Thermal correlation of the spin-½ Heisenberg antiferromagnet on the chain of linked triangles at T = 8

The infinite chain of linked triangles has sites A, B and C in each cell (x). The bonds are A–B, A–C, A–C(−1), B–C and their translates, where a bare letter means cell 0. Each site has Pauli matrices σ = (X, Y, Z), and H is the sum of σᵢ·σⱼ over bonds. Bound ⟨Z₁Z₂⟩, where spin 1 is on A and spin 2 is on B, in any equilibrium state at temperature T = 8 that has all of H's symmetries.

Bounds are rounded outwards (lower ones down, upper ones up), unless marked "about". Gaps come from the printed numbers.

In equilibrium no local operator a can lower the free energy, which gives the energy–entropy balance ⟨a†[H,a]⟩/T ≥ ⟨a†a⟩ ln(⟨a†a⟩/⟨aa†⟩). The right side is convex, and so at least its tangent (1 + t)⟨a†a⟩ − c⟨aa†⟩ whenever c ≥ eᵗ.

Number the nearby sites 3 = C, 4 = C(−1). Then [H, Z₁] = −2iY₁X₂ + 2iX₁Y₂ − 2iY₁X₃ + 2iX₁Y₃ − 2iY₁X₄ + 2iX₁Y₄, and so on. Symmetry, with complex conjugation, reduces the averages needed below to m₁ = ⟨Z₁Z₂⟩, m₂ = ⟨Z₁Z₄⟩ and m₃ = ⟨Z₂Z₄⟩. Each inequality is scaled to whole numbers.

For a lower bound:
a = X₂ − X₁ − iY₁Z₂ + iZ₁Y₂ has ⟨a†a⟩ = 4 − 12m₁, ⟨aa†⟩ = 4 + 4m₁ and ⟨a†[H,a]⟩ = 16 − 48m₁ − 12m₂ + 12m₃, and with t = 1, c = 11/4 gives 10 + 58m₁ − 3m₂ + 3m₃ ≥ 0.
The positive operator (1 − X₂X₄)(1 + X₁X₄) gives 1 − m₁ + m₂ − m₃ ≥ 0.
Added with weights 1, 3, these make 13 + 55m₁ ≥ 0. So m₁ ≥ −13/55, about −0.236.

For an upper bound:
a = X₂ has ⟨a†a⟩ = 1, ⟨aa†⟩ = 1 and ⟨a†[H,a]⟩ = −8m₁, and with t = 0, c = 1 gives −m₁ ≥ 0.
So m₁ ≤ 0.

Imposing this for every a on k connected sites, at 12 equally spaced t up to ±0.6875, with stationarity and positive density matrices on k + 1 sites, is a semidefinite program. Gaps are relative to the size of a 14-site cluster's uncertified −0.12.
k | shapes of k sites | unknown averages | m₁ ≥ | m₁ ≤ | gap | time
1 | 2 | 3 | −1.000 | 0.002 | 835% | 0.1 s
2 | 3 | 5 | −0.181 | −0.071 | 92% | 0.3 s
3 | 3 | 29 | −0.144 | −0.097 | 39% | 1 s

At k = 3, the range is [−0.667, 0.334] without the balance inequalities, [−0.268, −0.095] with only the negative t, [−0.144, −0.080] with only the positive t, and [−0.147, −0.096] with four t up to ±0.5625. Leaving out stationarity changes neither end by as much as 0.001. At other temperatures, with the t spaced to suit, it is [−0.033, −0.030] at T = 32, [−0.068, −0.056] at T = 16, [−0.299, −0.122] at T = 4 and [−0.510, −0.096] at T = 2.